An exciton in a square quantum well

An electron and a hole with m_h/m_e = 1 lie between hard walls at z = 0 and 0.25. With p their relative momentum in the plane and r their distance, H = ½p² − 0.25∂²/∂z_e² − 0.25∂²/∂z_h² − 1/r, in effective atomic units. In the continuum, enclose E, the lowest level with L_z = 0 that is even about the midplane, measured from 8π².

Bounds are rounded outwards (lower ones down, upper ones up), with the costs Δ rounded down, and θ and the lowest K up. Percentages come from the printed bounds, and the one after “at most” is rounded up.

With ρ the distance in the plane, 1/r ≤ 1/ρ gives the two-dimensional level n = 1/2, E ≥ −2.

Subband n is sin(nπz/0.25). The next six pairs of electron and hole subbands of even parity, (2, 2), (1, 3), (3, 1), (3, 3), (2, 4) and (4, 2), cost 3, 4, 4, 8, 9 and 9 times 8π² more than the lowest, or at least Δ = 236, 315, 315, 631, 710 and 710. Hydrogen's ground state gives ⟨1/r⟩ ≤ √(2⟨K⟩) for the whole kinetic energy K. The ratio of that bound to K's excess over the threshold falls as K grows. So in the higher subbands it is greatest at their lowest K, about 316, where it's √632/236 ≤ θ = 0.11. So 0.89Δ is left after the attraction. Let V(ρ) be the elements of 1/r from the lowest subband, with V₁ the diagonal one. Keeping that subband alone, the planar well of depth V₁ bounds E from above. Completing a square with each higher subband's remaining cost gives the deeper well W = V₁ + ΣV²/(0.89Δ), which bounds it from below. The table shows three of the V. Its W sums five, unrounded, and charges the rest of the variance to the sixth Δ.
ρ | 1/ρ | V₁ | V to (2, 2) | V to (1, 3) | V to (3, 1) | variance of 1/r | W | 0.93/ρ + 0.17
0.01 | 100 | 32.1 | 13 | −6.7 | −6.7 | 650 | 33.8 | 93.2
0.02 | 50.0 | 24.1 | 7.9 | −4.2 | −4.2 | 180 | 24.7 | 46.7
0.03 | 33.3 | 19.7 | 5.4 | −2.9 | −2.9 | 69 | 19.9 | 31.2
0.05 | 20.0 | 14.5 | 2.9 | −1.6 | −1.6 | 17 | 14.6 | 18.8
0.09 | 11.1 | 9.51 | 1.1 | −0.63 | −0.63 | 2.2 | 9.52 | 10.5
0.2 | 5.00 | 4.78 | 0.19 | −0.11 | −0.11 | 0.062 | 4.79 | 4.82
0.3 | 3.33 | 3.26 | 0.065 | −0.038 | −0.038 | 0.0073 | 3.26 | 3.27
0.5 | 2.00 | 1.98 | 0.015 | −0.0090 | −0.0090 | 4.1e-4 | 1.98 | 2.03
0.9 | 1.11 | 1.11 | 0.0027 | −0.0016 | −0.0016 | 1.3e-5 | 1.11 | 1.20
2 | 0.500 | 0.500 | 2.5e-4 | −1.5e-4 | −1.5e-4 | 1.1e-7 | 0.500 | 0.635
The last column is proved to exceed W, so E ≥ −0.17 − 0.93²/(2·0.5²) ≥ −1.90. The mean squared separation along z is 0.0625·(1/6 − 1/π²) ≈ 0.00408, so far out V₁ ≈ 1/ρ − 0.00204/ρ³.

Fine staircases put V₁'s level between −1.54426 and −1.54120, so E ≤ −1.54120. All the V² add up to the variance of 1/r in the lowest subband, so W's sum can stop after a few terms, with the remainder charged to the next Δ:
terms | next Δ | lower | gap/binding | seconds
0 | 236 | −1.55351 | 0.80% | 0.6
1 | 315 | −1.55183 | 0.69% | 0.7
2 | 315 | −1.55183 | 0.69% | 0.6
3 | 631 | −1.54987 | 0.56% | 0.6
5 | 710 | −1.54970 | 0.55% | 0.6
So one subband misses at most 0.56% of the binding energy, which is taken at the upper bound. The staircases' own error is 36% of the last gap.

The one-subband state has ⟨ρ⟩ ≈ 0.608 and ⟨V₁⟩ ≈ 2.79, and ⟨V²⟩/Δ is 0.53/236 ≈ 0.0022 for (2, 2), 0.15/315 ≈ 4.8e-4 for (1, 3), 0.15/315 ≈ 4.8e-4 for (3, 1), 0.22/631 ≈ 3.5e-4 for (3, 3) and 0.053/710 ≈ 7.5e-5 for (2, 4) (uncertified).

Scaling the width, with each E measured from its own subband:
width | θ | lower | upper | gap/binding
0.075 | 0.032 | −1.81198 | −1.80968 | 0.13%
0.15 | 0.064 | −1.68065 | −1.67606 | 0.27%
0.2 | 0.085 | −1.61035 | −1.60393 | 0.40%
0.25 | 0.11 | −1.54970 | −1.54120 | 0.55%
0.3 | 0.13 | −1.4966 | −1.4857 | 0.73%